Barta's bound for the Heisenberg model on a ring of 10

For 10 spins 1/2, H = Σ Sᵢ·Sⱼ over 10 bonds: 1–2, 1–10, 2–3, 3–4, 4–5, 5–6, 6–7, 7–8, 8–9, 9–10. Bound the lowest energy E with total Sᶻ = 0, and the step from E to the lowest energy with Sᶻ = 1.

Bounds are rounded outwards (lower ones down, upper ones up) unless marked “about”. Errors and the step's range come from the printed bounds.

Rotating the sublattice {1,3,5,7,9} by π about z (Marshall) makes every exchange element −1/2, so E ≥ min Hψ/ψ for any ψ > 0 on the 252 configurations with 5 spins down. By Lieb–Mattis the ground state has spin (5 − 5)/2 = 0, so E is its energy. If a counts antiparallel bonds, ψ = 1 has Hψ/ψ = 2.5 − a. As a is at most 10 and averages 10×2×5×5/(10×9) = 50/9, −7.5 ≤ E ≤ −3.055.

Take ψ = tᵃ with t = 1.45. Exchanging an antiparallel bond's spins adds −½t^(the change in a) to the diagonal energy. The worst configuration at each a:
a | configurations | down spins of the worst | Hψ/ψ
10 | 2 | {1,3,5,7,9} | −2.5 − ½(10t⁻²) ≥ −4.879
8 | 40 | {1,2,4,6,8} | −1.5 − ½(t² + 2 + 5t⁻²) ≥ −4.741
6 | 120 | {1,2,5,6,8} | −0.5 − ½(3t² + 2 + t⁻²) ≥ −4.892
4 | 80 | {1,2,3,6,7} | 0.5 − ½(4t²) ≥ −3.705
2 | 10 | {1…5} | 1.5 − ½(2t²) ≥ −0.603
So E ≥ −4.892. Raising t worsens the row a = 6, and lowering it a = 10. Numerically, those values of a hold 20% and 22% of the true state's weight.

For comparison, H is the sum of the stars of 2 bonds around {1,3,5,7,9}, with the minima −(2 + 2)/4, so E ≥ −5×1 = −5.

The eigenvector certifies −4.51545 ≤ E ≤ −4.51544. Barta's and Rayleigh's bounds, each optimized, with parameters counted after symmetry and errors relative to that upper end:
  tᵃ (1 parameter): −4.885 (8.2%) and −4.407 (2.4%)
  + pairs at distance 2 (2 parameters): −4.848 (7.4%) and −4.468 (1.1%)
  + all pairs (4 parameters): −4.567 (1.1%) and −4.5143 (0.025%)
Rayleigh's best t is about 1.688, and at its unrounded value Barta's bound is about −5.9.

With 4 spins down, such functions give [−4.12, −4.09186]. So by them alone the singlet–triplet gap lies between −4.12 + 4.5143 = 0.3943 and −4.09186 + 4.567 = 0.47514. That sector's eigenvector certifies [−4.09221, −4.09220], and the two eigenvectors narrow the difference to [0.42323, 0.42325].